Weighted clusters for the spin-1/2 XXZ model on the doubled tungsten carbide net, J = (1, 1), Δ = 3

Spins 1/2 sit on the infinite doubled tungsten carbide net (two copies, or layers, joined site by site). Its 3D cell has four sites (A1 to A4), and A3(−1,0,0) is A3 shifted by (−1,0,0) cells. Each cell's 14 bonds form two symmetry classes:
class 1, J₁ = 1: A1–A3, A1–A3(−1,0,0), A1–A3(0,1,0), A1–A3(0,0,1), A1–A3(−1,0,1), A1–A3(0,1,1), A2–A4, A2–A4(−1,0,0), A2–A4(0,1,0), A2–A4(0,0,1), A2–A4(−1,0,1), A2–A4(0,1,1) (in a layer, making separate nets)
class 2, J₂ = 1: A1–A2, A3–A4 (rungs, making dimers)
H = Σ J (SˣᵢSˣⱼ + SʸᵢSʸⱼ + Δ SᶻᵢSᶻⱼ) counts each bond once, with Δ = 3 and ħ = 1. Bound the ground-state energy per site, e.

Bounds are rounded outwards (lower ones down, upper ones up), and a tiny safety margin can shift even round values. Gaps and percentages come from the printed numbers.

Let t₁, t₂ be the means of ⟨SˣSˣ + SʸSʸ⟩ over each class and z₁, z₂ those of ⟨SᶻSᶻ⟩ over each class. Then e = 3t₁ + 0.5 t₂ + 9z₁ + 1.5 z₂. One bond splits by its total Sᶻ, with levels −1.25, −0.25, 0.75. Term by term, e ≥ −(7/2) × 1.25 = −4.3750.

Any state bounds e from above. These repeat a unit along the given cell vectors, perhaps with commuting or disjoint gates on top, so that interval arithmetic can evaluate them on the infinite lattice.
optimized unit | repeated by | e ≤
four unentangled spins | (1,0,0) (0,1,0) (0,0,1) | −2.625 + 10⁻⁶
four spins with 14 commuting gates exp(−iθSᶻSᶻ), one a bond, in local axes | (1,0,0) (0,1,0) (0,0,1) | −2.6730
one 16-site cluster | (2,2,0) (1,0,1) (0,1,1) | −2.6510
one 16-site cluster joined by four 4-site gates | (1,2,0) (1,0,1) (1,0,−1) | −2.6652

For Anderson's cluster bound, spread one cell's total couplings, 12 for t₁, 2 for t₂, 36 for z₁ and 6 for z₂, over the matching terms in a cluster, to make an operator W. Averaged over its symmetry copies, ⟨W⟩ = 4e in the ground state, so e ≥ λ/4 for its lowest eigenvalue λ. The weights can be tuned, and other terms added with weights that cancel over equivalent places, since neither changes that average. These are six of 42 clusters tried with tuned weights, each the best trade-off of bound and simplicity in its size range, except V, picked as a weaker contrast:
I, a class-1 square with one of its 19 neighbours: A1, A3, A1(1,0,0), A3(0,0,1), A4
II, A1 with six of its seven neighbours: A1, A3(−1,0,0), A3(0,1,0), A3(−1,0,1), A3(0,1,1), A3(0,0,1), A2
III, A1 with its seven neighbours and one further site: A1, A3, A3(−1,0,0), A3(0,1,0), A3(0,0,1), A3(−1,0,1), A3(0,1,1), A2, A1(0,0,−1)
IV, a class-2 bond with ten of its twelve neighbours: A1, A2, A3, A4, A3(0,0,1), A4(0,0,1), A3(−1,0,0), A3(0,1,0), A4(−1,0,0), A4(0,1,0), A3(−1,0,1), A3(0,1,1)
V, A1 with its seven neighbours and four further sites: A1, A2, A3, A3(−1,0,0), A3(0,1,0), A3(0,0,1), A3(−1,0,1), A3(0,1,1), A1(0,0,1), A1(0,0,−1), A2(0,0,1), A2(0,0,−1)
VI, a class-2 bond with its twelve neighbours: A1, A2, A3, A4, A3(−1,0,0), A3(0,1,0), A3(0,0,1), A4(−1,0,0), A4(0,1,0), A4(0,0,1), A3(−1,0,1), A3(0,1,1), A4(−1,0,1), A4(0,1,1)

The table has certified lower bounds on e, with the number of free weights in brackets. The gap is from a row's best bound to the best trial state's energy, relative to that energy's magnitude, 2.6730.
cluster | sites | bonds by class | equal weights | tuned weights | added pair terms | added four-site terms | gap | seconds
I | 5 | 4+1 | −2.9001 | −2.8829 (2) | none free | −2.8826 (3) | 7.8% | <0.1
II | 7 | 5+1 | −2.7394 | −2.7394 (4) | −2.7394 (14) | −2.7394 (119) | 2.5% | 0.4
III | 9 | 9+1 | −2.7478 | −2.7104 (4) | −2.6810 (10) | −2.6801 (82) | 0.27% | 0.9
IV | 12 | 10+5 | −2.7432 | −2.6875 (18) | −2.6765 (66) | not run | 0.13% | 7
V | 12 | 12+3 | −2.7452 | −2.7097 (4) | −2.6757 (14) | −2.6753 (95) | 0.086% | 13
VI | 14 | 12+7 | −2.7239 | −2.6763 (2) | none free | not run | 0.12% | 4
On V, tuned weights close 49% of the gap from −2.7452, added pair terms 47% and added four-site terms 0.55%.

Number the sites of VI from 1 to 14. Each row's terms share its weight evenly.
for | terms | equal weight | mean in a ground state of that W | tuned weight
t₁ | 1–3, 1–5, 1–6, 1–7, 1–11, 1–12, 2–4, 2–8, 2–9, 2–10, 2–13, 2–14 | 12 | −0.058 | 12
t₂ | 1–2 | 2/7 | −0.009 | 1
t₂ | 3–4, 5–8, 6–9, 7–10, 11–13, 12–14 | 12/7 | −0.049 | 1
z₁ | 1–3, 1–5, 1–6, 1–7, 1–11, 1–12, 2–4, 2–8, 2–9, 2–10, 2–13, 2–14 | 36 | −0.240 | 36
z₂ | 1–2 | 6/7 | −0.230 | 21.7
z₂ | 3–4, 5–8, 6–9, 7–10, 11–13, 12–14 | 36/7 | −0.247 | −15.7
Equal weights let z₂ be −0.247 on 3–4 but −0.230 on the equivalent 1–2. Tuning gives these two terms the weights −2.6 and 22, and both means become −0.243 in a mixture of the tuned W's lowest states. For total Sᶻ = 3, 4, 5, 6, 7, W's lowest levels are −10.4449, −10.4697, −10.7085, −9.9244, 10.5000, and no other sector goes below the least of them. With these rounded weights, interval Cholesky factorization proves W ≥ −10.7086, so e ≥ −2.6772. The table's −2.6763 comes from a separate certificate, with the weights tuned to seven decimals.

The best lower bound is the table's entry for V with added four-site terms, whose certificate isn't printed. So −2.6753 ≤ e ≤ −2.6730, which is 0.0480 to 0.0503 below the unentangled state's −2.625. Quantum Monte Carlo on 864 sites at temperature 1/40 gives an uncertified −2.6741 ± 0.0004.
uncertified mean | optimum of cluster V | best trial state | difference × coefficient in e
t₁ | −0.0299 | −0.0272 | 0.0081
t₂ | −0.0290 | −0.0272 | 0.0009
z₁ | −0.2449 | −0.2455 | −0.0054
z₂ | −0.2448 | −0.2455 | −0.0011
The last column adds up to 0.0025, which differs from cluster V's gap of 0.0023 owing to rounding.

Retuning cluster IV, without added terms, at other values of Δ gives these bounds, beside its uncertified means:
Δ | e ≥ | t₁ | t₂ | z₁ | z₂
0 | −0.9794 | −0.28 | −0.26 | −0.04 | −0.03
1 | −1.1251 | −0.26 | −0.26 | −0.06 | −0.06
2 | −1.8495 | −0.06 | −0.05 | −0.23 | −0.23
4 | −3.5457 | −0.03 | −0.02 | −0.25 | −0.25
5 | −4.4112 | −0.02 | −0.02 | −0.25 | −0.25
7 | −6.1505 | −0.02 | −0.01 | −0.25 | −0.25
Used as a trial state at another Δ, the original ground state has energy e + (3z₁ + 0.5 z₂)(Δ − 3), which can't be below that row's bound. Since e ≤ −2.6730, Δ = 5 gives 3z₁ + 0.5 z₂ ≥ (−4.4112 + 2.6730)/2 ≥ −0.870 and Δ = 2 gives 3z₁ + 0.5 z₂ ≤ (−1.8495 + 2.6730)/(−1) ≤ −0.823.